Enclosing the natural occupation numbers of [NH₂CHCHCHCHNH₂]⁺

C₄H₈N₂⁺ is the planar all-trans zigzag NH₂–CH–CH–CH–CH–NH₂, numbered 1 to 6 in that order. Its chain bonds lie in the yz plane at ±30° to +y, with the even atoms towards +z, and all its angles are 120°. Its bonds, and their symmetric copies, are N1–C2 = 1.34, C2–C3 = 1.40, C3–C4 = 1.40, N–H = 1.01 and C–H = 1.09 Å. Ĥ is the Coulomb Hamiltonian of 7 π electrons (38 more are frozen) in 6 orbitals: π₁² π₂² π₃² π₄¹ of Hartree–Fock (ROHF) in cc-pVDZ, and the 2 virtual π combinations closest to the STO-3G space. Its rounded integrals define a finite-basis problem, not the continuum one. Energies are in mEh, with totals counted from E(ROHF) = −264.811 Eh. The spin-averaged Fock levels are π₁ −698 (24% each on N1 and N6), π₂ −674 (36% each on N1 and N6), π₃ −545 (31% each on C3 and C4), π₄ −279 (20% each on C3 and C4), π₅ 62 (34% each on C2 and C5) and π₆ 208 (29% each on C3 and C4). Percentages are uncertified weights of orbitals on atoms and, below, of vectors in excitations i → a of the ROHF determinant (only the largest are listed).

ψ is the lowest of 105 ²Bg states (in C₂h), and n₁ ≥ … ≥ n₆ are the eigenvalues of its spin-summed one-electron density matrix. Given sharp floors L under its energy and β under the next level, bound them from the energies E and occupations of trial states φ: configuration interaction truncated by excitation rank. Bounds are rounded outwards. Widths are taken from the printed bounds; other table entries, intermediate steps and diagnostics use unrounded values.

As an exception, sums of occupations come from their rounded bounds. The margin (±) from Weyl's inequality is rounded up.

The second ²Bg level (74% π₂ → π₄), rounded down, is β = 199. A verified Cholesky factorization of Ĥ − β plus a rank-one term proves that only ψ lies below it (this step needs the whole matrix, and is not timed below). A converged Temple bound gives L ≈ −33.995. By Eckart, the angle between φ and ψ has sin²θ ≤ (E − L)/(β − L). Half of any orbital's occupation is a probability, sin²α, and no measurement separates two states by more than their angle, so α moves by at most θ. By min–max this holds for each n_k.

CISD lies 0.92947 above L, so θ ≤ arcsin √(0.92947/232.995) ≈ 0.06321. Its n₅ = 0.0326 has α = 0.1281, so ψ's lies between 2 sin²(0.1281 − θ) and 2 sin²(0.1281 + θ), in [0.008, 0.073]. Its n₃ = 1.9682 has α = 1.4443, so ψ's lies between 2 sin²(1.4443 − θ) and 2 sin²(1.4443 + θ), in [1.928, 1.992]. Weyl's inequality with the trace distance gives only n₅ = 0.0326 ± 0.127, which does not even prove it positive. The last column divides by the uncertified true n₅ = 0.0355.
φ | dimension | ms to find φ | E − L | θ ≤ | true θ (uncertified) | n₃ of φ | of ψ | n₅ of φ | of ψ | width/n₅
ROHF | 1 | <0.1 | 34.0 | 0.392 | 0.21 | 2 | [1.708, 2] | 0 | [0, 0.292] | 8.2
CIS | 9 | 0.2 | 28.7 | 0.359 | 0.20 | 1.9895 | [1.650, 2] | 0.0105 | [0, 0.350] | 9.9
CISD | 44 | 0.5 | 0.929 | 0.0633 | 0.027 | 1.9682 | [1.928, 1.992] | 0.0326 | [0.008, 0.073] | 1.8
CISDT | 86 | 0.8 | 0.356 | 0.0391 | 0.014 | 1.9667 | [1.943, 1.984] | 0.0345 | [0.017, 0.058] | 1.2
CISDTQ | 104 | 1 | 0.000798 | 0.00186 | 0.00059 | 1.9658 | [1.9648, 1.9668] | 0.0355 | [0.0344, 0.0365] | 0.059

With CISDTQ's θ ≤ 0.00186:
occupation | φ's natural orbital | in φ | α | in ψ
n₁ | 78% π₁ | 1.9855 | 1.4855 | [1.9848, 1.9861]
n₂ | 100% π₂ | 1.9819 | 1.4755 | [1.9811, 1.9826]
n₃ | 78% π₃ | 1.9658 | 1.4396 | [1.9648, 1.9668]
n₄ | 100% π₄ | 1.0038 | 0.7873 | [1.0001, 1.0076]
n₅ | 100% π₅ | 0.0355 | 0.1336 | [0.0344, 0.0365]
n₆ | 100% π₆ | 0.0276 | 0.1177 | [0.0267, 0.0285]

The weak occupations, from n₅ on, add up to [0.0611, 0.0650], while 7 less the others gives [0.056, 0.070]. Between 0.02 and 1.98, a common rule for choosing active orbitals, lie n₃ to n₆, and provably no others. Lowering L by 0.1 would widen n₅ to [0.025, 0.048], by 1 to [0.009, 0.079] and by 10 to [0, 0.220].

Varying N1–C2, with new orbitals, CISDTQ gives:
N1–C2 | E − L | β − L | θ ≤ | n₃ of φ | of ψ | n₅ of φ | of ψ
1.20 Å | 0.000216 | 276 | 0.000885 | 1.9733 (π₃) | [1.97290, 1.97372] | 0.0288 (π₅) | [0.02834, 0.02919]
1.34 Å | 0.000798 | 233 | 0.00186 | 1.9658 (π₃) | [1.9648, 1.9668] | 0.0355 (π₅) | [0.0344, 0.0365]
1.50 Å | 0.00146 | 182 | 0.00284 | 1.9587 (π₃) | [1.9570, 1.9603] | 0.0422 (π₅) | [0.0405, 0.0439]
1.60 Å | 0.00154 | 158 | 0.00313 | 1.9549 (π₁) | [1.9529, 1.9568] | 0.0452 (π₅) | [0.0433, 0.0471]

So n₅ rises at each step up to 1.50 Å.